A three-state model of the spin population of As in AsSe, bounded by hand

AsSe has a bond of 2.16 Å, with z pointing from As to Se. Take the Coulomb Hamiltonian Ĥ of 11 electrons (56 more are frozen) in 8 orbitals: 13σ² 14σ² 15σ² 7π⁴ 8π¹ of Hartree–Fock (ROHF) in cc-pVTZ, and the 2 virtual combinations closest to the STO-3G space. A is the spin population of As, n↑ − n↓ on that atom for the largest S_z. Atomic orbitals are the valence STO-3G functions, projected on the active orbitals and Löwdin-orthogonalized.

Keep only the ROHF determinant Φ and the normalized parts 7π² → 8π² of ĤΦ and 7π → 8π of AΦ. In that order, rounding defines a finite model. With rows separated by semicolons, the energy above Φ's, in 0.01 Eh, is
H = [0, 11, −1; 11, 52, −5; −1, −5, 13],
and A = 0.8167 + 0.01B, with
B = [0, 0, 54; 0, −23, −22; 54, −22, −53].
Enclose ⟨B⟩ in the lowest eigenvector ψ of H, whose eigenvalue is E₀. Bounds are rounded outwards.

The bounds on s² and 2sΔ, and the second proof's energy U, are rounded up before they are used. Widths and the percentage come from the printed numbers.

Without its first row and column, H has Gershgorin discs that start at 52 − 5 = 47 and 13 − 5 = 8. By interlacing, its second eigenvalue is at least β = 8. The discs of B give −129 ≤ B ≤ 54. A trial vector with mean energy U and variance σ² is within an angle of ψ whose sine s obeys s² ≤ σ²/(σ² + (β − U)²). If B has mean b and variance Δ² in it, splitting ψ along and across it gives b − 2sΔ − s²(b + 129) ≤ ⟨B⟩ ≤ b + 2sΔ + s²(54 − b).

Φ itself has U = b = 0, σ² = 11² + 1² = 122 and Δ² = 54² = 2916. So s² ≤ 122/(122 + 8²) ≈ 0.656, 2sΔ ≤ 87.5, and ⟨B⟩ lies in [−173, 123].

First-order perturbation theory gives (1, −11/52, 1/13), and 20 times that rounds to v = (20, −4, 2). Then v·v = 420, Hv = (−46, 2, 26) and Bv = (108, 48, 1062), so U = −876/420 ≈ −2.08571, σ² = 2796/420 − U² ≈ 2.3069, b = 4092/420 ≈ 9.743 and Δ² = 1141812/420 − b² ≈ 2624. So s² ≤ 2.3069/(2.3069 + 10.086²) ≈ 0.0222, 2sΔ ≤ 15.3, and ⟨B⟩ lies in [−9, 27].

Correcting each entry but the first by its residual over H_ii − U gives (20, −4 + 6.3/54.1, 2 − 30.2/15.1), and 5 times that rounds to v = (100, −19, 0). Then v·v = 10361, Hv = (−209, 112, −5) and Bv = (0, 437, 5818), so U = −23028/10361 ≈ −2.222565, σ² = 56250/10361 − U² ≈ 0.48922, b = −8303/10361 ≈ −0.801 and Δ² = 34040093/10361 − b² ≈ 3285. So s² ≤ 0.48922/(0.48922 + 10.223²) ≈ 0.00466, 2sΔ ≤ 7.83, and ⟨B⟩ lies in [−10, 8].

Correcting each entry but the first by its residual over H_ii − U gives (100, −19 − 69.8/54.2, 5/15.2), and 5 times that rounds to v = (500, −101, 2). Then v·v = 260205, Hv = (−1113, 238, 31) and Bv = (108, 2279, 29116), so U = −580476/260205 ≈ −2.23084107, σ² = 1296374/260205 − U² ≈ 0.0054738, b = −117947/260205 ≈ −0.453 and Δ² = 852946961/260205 − b² ≈ 3278. So s² ≤ 0.0054738/(0.0054738 + 10.231²) ≈ 5.23×10⁻⁵, 2sΔ ≤ 0.829, and ⟨B⟩ lies in [−1.3, 0.4].

A second proof needs no gap. If H + λB − L is positive, its mean in ψ gives λ⟨B⟩ ≥ L − E₀ ≥ L − U, with U = −2.23084 from the last v. Each L is just under the lowest eigenvalue of H + λB, found numerically, at the best of 12 round λ of each sign. For λ = 0.001 and L = −2.23245 that matrix is [2.23245, 11, −0.946; 11, 54.20945, −5.022; −0.946, −5.022, 15.17945]. Eliminating from the last row up, exactly but shown rounded, leaves [2.173494, 10.687023; 10.687023, 52.547961], and finally 2.173494 − 10.687023²/52.547961 ≈ 4×10⁻⁶. All pivots are positive, so ⟨B⟩ ≥ (−2.23245 + 2.23084)/0.001 = −1.61.

For λ = −0.001 and L = −2.23042 that matrix is [2.23042, 11, −1.054; 11, 54.25342, −4.978; −1.054, −4.978, 15.28342]. Eliminating from the last row up, exactly but shown rounded, leaves [2.157732, 10.656699; 10.656699, 52.632023], and finally 2.157732 − 10.656699²/52.632023 ≈ 1×10⁻⁵. All pivots are positive, so ⟨B⟩ ≤ (−2.23042 + 2.23084)/(−0.001) = −0.42.

The second proof's interval is 1.4 times narrower than the first proof's best. Together they put ⟨B⟩ in [−1.3, −0.42], and this model's ⟨A⟩ in [0.8037, 0.8125]. Diagonalization (uncertified) gives E₀ = −2.23120, a second eigenvalue of 12.4 against β = 8, and ⟨B⟩ = −1.017, of whose size the width is 87%. With all ²B₁ states of these orbitals, ⟨A⟩ would be 0.828; the bounds cover neither the truncation nor the rounding.